Pairing of 20 active electrons in levels of a ring: quasi-spin bounds

Above four frozen levels, the model keeps six levels (m=±4, m=±5, m=±6, m=±7, m=±8, m=±9) at ε = 0, 9, 20, 33, 48, 65 (in model units), with room for Ω = 2, 2, 2, 2, 2, 2 time-reversed pairs. All 20 electrons are paired (seniority 0). With p_j pairs in level j, and S₊ = Σ S_j₊ creating a pair in any state,
H = 18 p₂ + 40 p₃ + 66 p₄ + 96 p₅ + 130 p₆ − G S₊S₋, G = 15.
Bound the lowest energy E in this sector.

Bounds are rounded outwards (lower ones down, upper ones up), and the terms that go into them to the safe side. Gaps come from the printed numbers, unless stated otherwise.

The levels are quasi-spins 1, 1, 1, 1, 1, 1, with S_j₊S_j₋ = p_j(Ω_j − p_j + 1). The Fermi sea p = (2, 2, 2, 2, 2, 0) gives E ≤ 440 − 15·(2·1 + 2·1 + 2·1 + 2·1 + 2·1) = 290. The total quasi-spin is ≤ 6, so its Casimir gives S₊S₋ ≤ 10·3 = 30 and E ≥ 440 − 15·30 = −10. The state φ that attains 30 fills each level to 5/6, and has energy (5/6)·700 − 450 ≤ 133.4.

Cauchy–Schwarz. Here the hole ordering S₊S₋ = S₋S₊ + 8 does better. With weights w = 0.12, 0.129, 0.143, 0.163, 0.195, 0.25 of sum 1, S₋S₊ ≤ Σ S_j₋S_j₊/w_j, so H ≥ Σ f_j(p_j) − 120 with convex f_j:
f₁ = −(15/0.12)(p + 1)(2 − p), increments 0, 250.0
f₂ = 18 p − (15/0.129)(p + 1)(2 − p), increments 18.0, 250.6
f₃ = 40 p − (15/0.143)(p + 1)(2 − p), increments 40.0, 249.8
f₄ = 66 p − (15/0.163)(p + 1)(2 − p), increments 66.0, 250.0
f₅ = 96 p − (15/0.195)(p + 1)(2 − p), increments 96.0, 249.8
f₆ = 130 p − (15/0.25)(p + 1)(2 − p), increments 130.0, 250.0
The 10 smallest increments end at 250.0 (next: 250.0) and give p = (2, 1, 2, 1, 2, 2), so E ≥ 0 − 214.56 + 80 − 118.05 + 192 + 260 − 120 ≥ 79.3.

Schur complement. The state φ draws 10 of 12 places without replacement, so its energy variance is (10·2/11)·[64792/12 − (700/12)²] ≤ 3630.11. Orthogonal to φ the quasi-spin is ≤ 5, so S₊S₋ ≤ 9·2 and H ≥ 440 − 15·18 = 170. With φ's energy rounded down, the lower root of (133.33 − E)(170 − E) = 3630.11 gives E ≥ 88.6.

Two-level pieces. Write H as a sum of five pieces, each with one step of the spectrum and a share of G, so that E is at least the sum of their minima. With q pairs above level k, a piece is tridiagonal in q, for two quasi-spins that Perron–Frobenius makes maximal.
k | piece | quasi-spins | q | lowest ≥
1 | 18 q − 0.75 S₊S₋ | 1, 5 | 8 to 10 | 123.62
2 | 22 q − 2.1 S₊S₋ | 2, 4 | 6 to 8 | 77.85
3 | 26 q − 3.3 S₊S₋ | 3, 3 | 4 to 6 | 23.72
4 | 30 q − 4.2 S₊S₋ | 4, 2 | 2 to 4 | −34.05
5 | 34 q − 4.65 S₊S₋ | 5, 1 | 0 to 2 | −89.96
Piece 1 has diagonal (124.5, 147, 172.5) and off-diagonal −0.75·(6, √20). Shifted by −123.62, its pivots are 0.880, 0.369, 18 > 0.
Piece 2 has diagonal (85.8, 112, 146.6) and off-diagonal −2.1·(√56, √48). Shifted by −77.85, its pivots are 7.95, 3.09, 0.15 > 0.
Piece 3 has diagonal (44.6, 64, 96.6) and off-diagonal −3.3·(√60, √60). Shifted by −23.72, its pivots are 20.9, 8.99, 0.17 > 0.
Summing all five, E ≥ 101.1.

Barta. No off-diagonal element of H is positive, so E is at least the least local energy Hψ/ψ of any ψ > 0. With the amplitude Π x_j^p_j on each placement of the 10 pairs, Hψ/ψ = Σ 2ε_j p_j − G[10 + (Σ p_j/x_j)(Σ (Ω_j − p_j) x_j)]. For x = 1, 0.928, 0.84, 0.736, 0.616, 0.48, the five lowest of the 21 fillings p and the highest are
(0, 2, 2, 2, 2, 2): 700 − 15·(10 + 14.667·2) ≥ 109.99
(2, 0, 2, 2, 2, 2): 664 − 15·(10 + 14.5118·1.856) ≥ 109.99
(2, 2, 0, 2, 2, 2): 620 − 15·(10 + 14.286·1.68) ≥ 109.99
(2, 2, 2, 0, 2, 2): 568 − 15·(10 + 13.9496·1.472) ≥ 109.99
(2, 2, 2, 2, 0, 2): 508 − 15·(10 + 13.4202·1.232) ≥ 109.99
(1, 2, 2, 2, 2, 1): 570 − 15·(10 + 13.5837·1.48) ≥ 118.44
So E ≥ 109.99.

The projected BCS state (S₁₊ + 0.92 S₂₊ + 0.83 S₃₊ + 0.73 S₄₊ + 0.61 S₅₊ + 0.48 S₆₊)¹⁰|0⟩/10! has a squared norm of about 0.199, the t¹⁰ coefficient of (1 + t)² (1 + 0.8464 t)² (1 + 0.6889 t)² (1 + 0.5329 t)² (1 + 0.3721 t)² (1 + 0.2304 t)². It has ⟨p⟩ ≈ 1.83, 1.80, 1.76, 1.69, 1.57, 1.36 and, from unrounded values, Σ 2ε_j⟨p_j⟩ ≤ 541.3914 and ⟨S₊S₋⟩ ≥ 28.600115, so E ≤ 541.3914 − 15·28.600115 ≤ 112.390. Barta's least and greatest local energies Hψ/ψ for a converged ψ > 0 (21 components, 20 ms) give 112.370 ≤ E ≤ 112.371, with ⟨p⟩ ≈ 1.83, 1.80, 1.76, 1.69, 1.57, 1.36. That upper bound is a gain of 177.629 on the sea, of which this projected state misses 0.011%.

The column G = 15 gives the gap from each lower bound above to 112.371, as a share of that gain. The other two use their own gains, and retuned, unrounded bounds.
method | G = 3.75 | G = 15 | G = 60 | time
Casimir | 831% | 69% | 13% | <1 ms
Cauchy–Schwarz | 12% | 19% | 11% | 20 ms
Schur | 627% | 13% | 0.11% | <1 ms
two-level pieces | 117% | 6.3% | 0.30% | 0.1 s
Barta | 46% | 1.3% | 0.050% | 20 ms